Pairing of 37 active electrons in shells of a cubic grain: quasi-spin bounds

Above twelve frozen levels, the model keeps six levels at ε = 0, 1, 3, 4, 7, 8 (in model units), with room for 6, 4, 6, 6, 6, 3 time-reversed pairs. Of the 37 electrons, one in level 1 stays unpaired (seniority 1), and its fixed energy 0 is left out. With p_j pairs in level j, and S₊ = Σ S_j₊ creating a pair in any state,
H = 2 p₂ + 6 p₃ + 8 p₄ + 14 p₅ + 16 p₆ − G S₊S₋, G = 1.5.
Bound the lowest energy E in this sector.

Bounds are rounded outwards (lower ones down, upper ones up), and the terms that go into them to the safe side. Gaps come from the printed numbers, unless stated otherwise.

Blocking leaves Ω = 5, 4, 6, 6, 6, 3 places for 18 pairs. The levels are quasi-spins 5/2, 2, 3, 3, 3, 3/2, with S_j₊S_j₋ = p_j(Ω_j − p_j + 1). The Fermi sea p = (5, 4, 6, 3, 0, 0) gives E ≤ 68 − 1.5·(5·1 + 4·1 + 6·1 + 3·4) = 27.5. The total quasi-spin is ≤ 15, so its Casimir gives S₊S₋ ≤ 18·13 = 234 and E ≥ 68 − 1.5·234 = −283. The state φ that attains 234 fills each level to 3/5, and has energy (3/5)·224 − 351 ≤ −216.6.

Pair vibrations (RPA). Close the lowest four levels, with 21 pairs and energy 92. Let b = S_j₋/√Ω_j above and S_j₊/√Ω_j below. Then b†b is at most the number of excitations and [b, b†] ≤ 1, so Bogoliubov's sum of squares for true bosons, if stable, still bounds H from below. Give the bosons the coupling 0.14, and bound the other 1.36 of G by the Casimir. The modes solve
5/z + 4/(z − 2) + 6/(z − 6) + 6/(z − 8) + 6/(14 − z) + 3/(16 − z) = 1/0.14.
At z = 10.28 the left side is at most 0.4864 + 0.4831 + 1.4019 + 2.6316 + 1.6130 + 0.5245 < 1/0.14, so this chemical potential is stable, and the roots below that are ≤ 0.46, 2.55, 6.68 and 10.28. Their shifts from the closed levels give the zero-point energy, and the three missing pairs count at the chemical potential, so E ≥ 92 − 3·10.28 − (0.46 − 0) − (2.55 − 2) − (6.68 − 6) − (10.28 − 8) − 1.36·234 ≥ −261.1.

Schur complement. The state φ draws 18 of 30 places without replacement, so its energy variance is (18·12/29)·[2560/30 − (224/30)²] ≤ 220.34. Orthogonal to φ the quasi-spin is ≤ 14, so S₊S₋ ≤ 17·12 and H ≥ 68 − 1.5·204 = −238. The lower root of (−216.6 − E)(−238 − E) = 220.34 gives E ≥ −245.6.

Two-level pieces. Write H as a sum of five pieces, each with one step of the spectrum and a share of G, so that E is at least the sum of their minima. With q pairs above level k, a piece is tridiagonal in q, for two quasi-spins that Perron–Frobenius makes maximal.
k | piece | quasi-spins | q | lowest ≥
1 | 2 q − 0.15 S₊S₋ | 5/2, 25/2 | 13 to 18 | −5.95
2 | 4 q − 0.39 S₊S₋ | 9/2, 21/2 | 9 to 18 | −42.93
3 | 2 q − 0.225 S₊S₋ | 15/2, 15/2 | 3 to 15 | −35.76
4 | 6 q − 0.6 S₊S₋ | 21/2, 9/2 | 0 to 9 | −111.21
5 | 2 q − 0.135 S₊S₋ | 27/2, 3/2 | 0 to 3 | −28.68
Piece 1 has diagonal (−0.1, 1.6, 3.9, 6.8, 10.3, 14.4) and off-diagonal −0.15·(√840, √1320, √1440, √1224, √720). Shifted by 5.95, its pivots are 5.85, 4.32, 2.97, 1.85, 1.40, 8.8 > 0.
Piece 5 has diagonal (−24.3, −23.65, −22.46, −20.73) and off-diagonal −0.135·(√540, √748, 24). Shifted by 28.68, its pivots are 4.38, 2.78, 1.32, 0.0077 > 0.
Summing all five, E ≥ −224.53.

Barta. No off-diagonal element of H is positive, so E is at least the least local energy Hψ/ψ of any ψ > 0. With the amplitude Π x_j^p_j on each placement of the 18 pairs, Hψ/ψ = Σ 2ε_j p_j − G[18 + (Σ p_j/x_j)(Σ (Ω_j − p_j) x_j)]. For x = 1, 0.961, 0.887, 0.847, 0.734, 0.708, the five lowest of the 2,995 fillings p and the highest are
(5, 4, 6, 3, 0, 0): 68 − 1.5·(18 + 19.4687·9.069) ≥ −223.85
(0, 0, 3, 6, 6, 3): 198 − 1.5·(18 + 22.8777·11.505) ≥ −223.82
(0, 3, 0, 6, 6, 3): 186 − 1.5·(18 + 22.6173·11.283) ≥ −223.79
(0, 1, 2, 6, 6, 3): 194 − 1.5·(18 + 22.7909·11.431) ≥ −223.79
(1, 2, 0, 6, 6, 3): 184 − 1.5·(18 + 22.5767·11.244) ≥ −223.78
(0, 3, 6, 6, 0, 3): 138 − 1.5·(18 + 21.20724·10.365) ≥ −218.72
So E ≥ −223.85.

The projected BCS state (S₁₊ + 0.96 S₂₊ + 0.88 S₃₊ + 0.84 S₄₊ + 0.73 S₅₊ + 0.7 S₆₊)¹⁸|blocked⟩/18! has a squared norm of about 290055, the t¹⁸ coefficient of (1 + t)⁵ (1 + 0.9216 t)⁴ (1 + 0.7744 t)⁶ (1 + 0.7056 t)⁶ (1 + 0.5329 t)⁶ (1 + 0.49 t)³. It has ⟨p⟩ ≈ 3.40, 2.64, 3.72, 3.58, 3.15, 1.51 and, from unrounded values, Σ 2ε_j⟨p_j⟩ ≤ 124.5059 and ⟨S₊S₋⟩ ≥ 230.67062, so E ≤ 124.5059 − 1.5·230.67062 ≤ −221.500. Barta's least and greatest local energies Hψ/ψ for a converged ψ > 0 (2,995 components, 90 ms) give −221.503 ≤ E ≤ −221.502, with ⟨p⟩ ≈ 3.40, 2.64, 3.71, 3.58, 3.16, 1.51. That upper bound is a gain of 249.002 on the sea, of which this projected state misses 0.00080%.

The column G = 1.5 gives the gap from each lower bound above to −221.502, as a share of that gain. The other two use their own gains, and retuned, unrounded bounds.
method | G = 0.375 | G = 1.5 | G = 6 | time
Casimir | 157% | 25% | 5.5% | <1 ms
bosons | 84% | 16% | 3.7% | 0.2 s
Schur | 132% | 9.7% | 0.058% | <1 ms
two-level pieces | 27% | 1.2% | 0.065% | 0.1 s
Barta | 22% | 0.94% | 0.050% | 80 ms